The ground-state spin of Fe₇ as a sulfide-bridged trigonal prism with one end capped

Sites 1, 5, 6, 7 are Fe²⁺ (s = 2); sites 2, 3, 4 are Fe³⁺ (s = 5/2). H = Σ J Sᵢ·Sⱼ over 12 bonds (model values, cm⁻¹):
J = 300 on 2–3, 2–4, 3–4
J = 250 on 2–5, 3–6, 4–7
J = 200 on 1–2, 1–3, 1–4
J = 50 on 5–6, 5–7, 6–7
Without diagonalizing, which total spin from 1/2 to 31/2 has the least energy E(S)? M is the total Sᶻ.

Bounds are rounded outwards (lower ones down, upper ones up). Differences and the percentage come from the printed bounds.

Lieb–Mattis fails on the loop 1–2–3–1, with its 3 antiferromagnetic bonds. A best collinear state turns 3, 4, 5 down and frustrates 1–2, 3–4, 6–7, for an energy −12975 + 2×3075 = −6825 and |M| = 3/2.

S(A) sums the spins on the sites A, and a ⊗ b → c gives the sizes of two spins and of their sum. In a coupled state Sᵢ acts as gᵢS(A) (projection theorem), with g = 1 at first. Joining A to B adds the energy K times the product S(A)·S(B), where K = Σ J gᵢgⱼ over the bonds between them:
  Align S(1,5) to 4: g = 1/2.
  Align S(3,7) to 9/2: g = 4/9 for s = 2 and 5/9 for s = 5/2.
  Align S(4,6) to 9/2: g = 4/9 for s = 2 and 5/9 for s = 5/2.
  S(3,7) with S(4,6), 9/2 ⊗ 9/2 → 0: product (0 − 24.75 − 24.75)/2 = −24.75, K = 300×(5/9)×(5/9) + 2×250×(4/9)×(5/9) + 50×(4/9)×(4/9) = 6100/27, energy −16775/3.
  S(1,5) with S₂, 4 ⊗ 5/2 → 3/2: product (3.75 − 20 − 8.75)/2 = −12.5, K = 200×(1/2) + 250×(1/2) = 225, energy −2812.5.
So min E ≤ −16775/3 − 2812.5 = −50425/6, with S = 3/2 carried by S(1,2,5). A matrix-product state certifies E(3/2) ≤ −8800.5. Any sector with a lower bound above that is out.

Split H − 625M into solvable pieces, whose minima add up to a lower bound. M′ is a piece's own M:
  250 S₂·S₅ − 375M′ is least at 5/2 ⊗ 2 → 1/2: 250×(−7) − 375×(1/2) = −1937.5; likewise S₃·S₆ and S₄·S₇
  50 S(2,3,4)² is least at spin 1/2: 50×0.75 = 37.5
  25 S(5,6,7)² − 250M′ is least at spin 4: 25×20 − 250×4 = −500
  100 S(1,2,3,4)² − 250M′ is least at spin 1/2: 100×0.75 − 250×(1/2) = −50
Bonds in several pieces get their full J: 200 + 100 = 300 on 2–3 (and bonds equivalent by symmetry). The pieces' fields total 250 on 1; 375 + 250 = 625 on 2…7. The field missing on single spins costs at most 375×2 = 750. Subtract the squares' s(s+1) terms, 4987.5. The sum is −3×1937.5 + 37.5 − 500 − 50 − 750 − 4987.5 = −12062.5, so at M = S, E(S) ≥ −12062.5 + 625S. That reaches −8800.5 at S ≈ 5.22, and excludes S ≥ 11/2.

A moment bound minimizes ⟨H⟩ requiring only ⟨O†O⟩ ≥ 0 for spin polynomials O of a given degree (at degree 3, scalars and vectors on connected sites), and that S² acts as S(S+1) in the moments used. Optimality adds two facts about a sector's lowest state: ⟨[H, Sᵢ·Sⱼ×Sₖ]⟩ = 0, and ⟨[O, [H, O]]⟩ ≥ 0 for O = Σ c Sᵢ·Sⱼ. Certified bounds on E(S) (costs are for S = 3/2), with a dash where one wasn't run:
S | multiplets | degree 1 (6 moments, <0.1 s) ≥ | degree 2 (56, <0.1 s) ≥ | + optimality (56, 0.1 s) ≥ | + degree 3 (286, 0.4 s) ≥ | trial ≤
1/2 | 674 | −10136.0 | −8848.6 | −8819.5 | −8712.1 | −8686.8
3/2 | 1250 | −10191.5 | −8933.2 | −8912.7 | −8822.3 | −8800.5
5/2 | 1650 | −10095.4 | −8832.8 | −8797.5 | −8703.8 | −8638.5
7/2 | 1835 | −9852.0 | −8522.0 | – | – | –
9/2 | 1812 | −9455.0 | −8048.9 | – | – | –
The spins not listed are already excluded.

Degree 1 removes none; degree 2 removes S = 7/2 and 9/2; optimality removes S = 5/2; degree 3 removes S = 1/2. E(3/2) is enclosed to 21.8 cm⁻¹ (0.25% of 8800.5). So the ground state has S = 3/2, as the collinear state suggests. The lowest level of another spin lies between −8712.1 + 8800.5 = 88.4 and −8686.8 + 8822.3 = 135.5 cm⁻¹ higher.

Uncertified mean ⟨Sᶻᵢ⟩ at M = S = 3/2 in the last relaxation (trial state in brackets): 1.70 (1.70) on {1}, −0.35 (−0.34) on {2,3,4}, 0.28 (0.28) on {5,6,7}. Over all sites they add up to M, apart from rounding.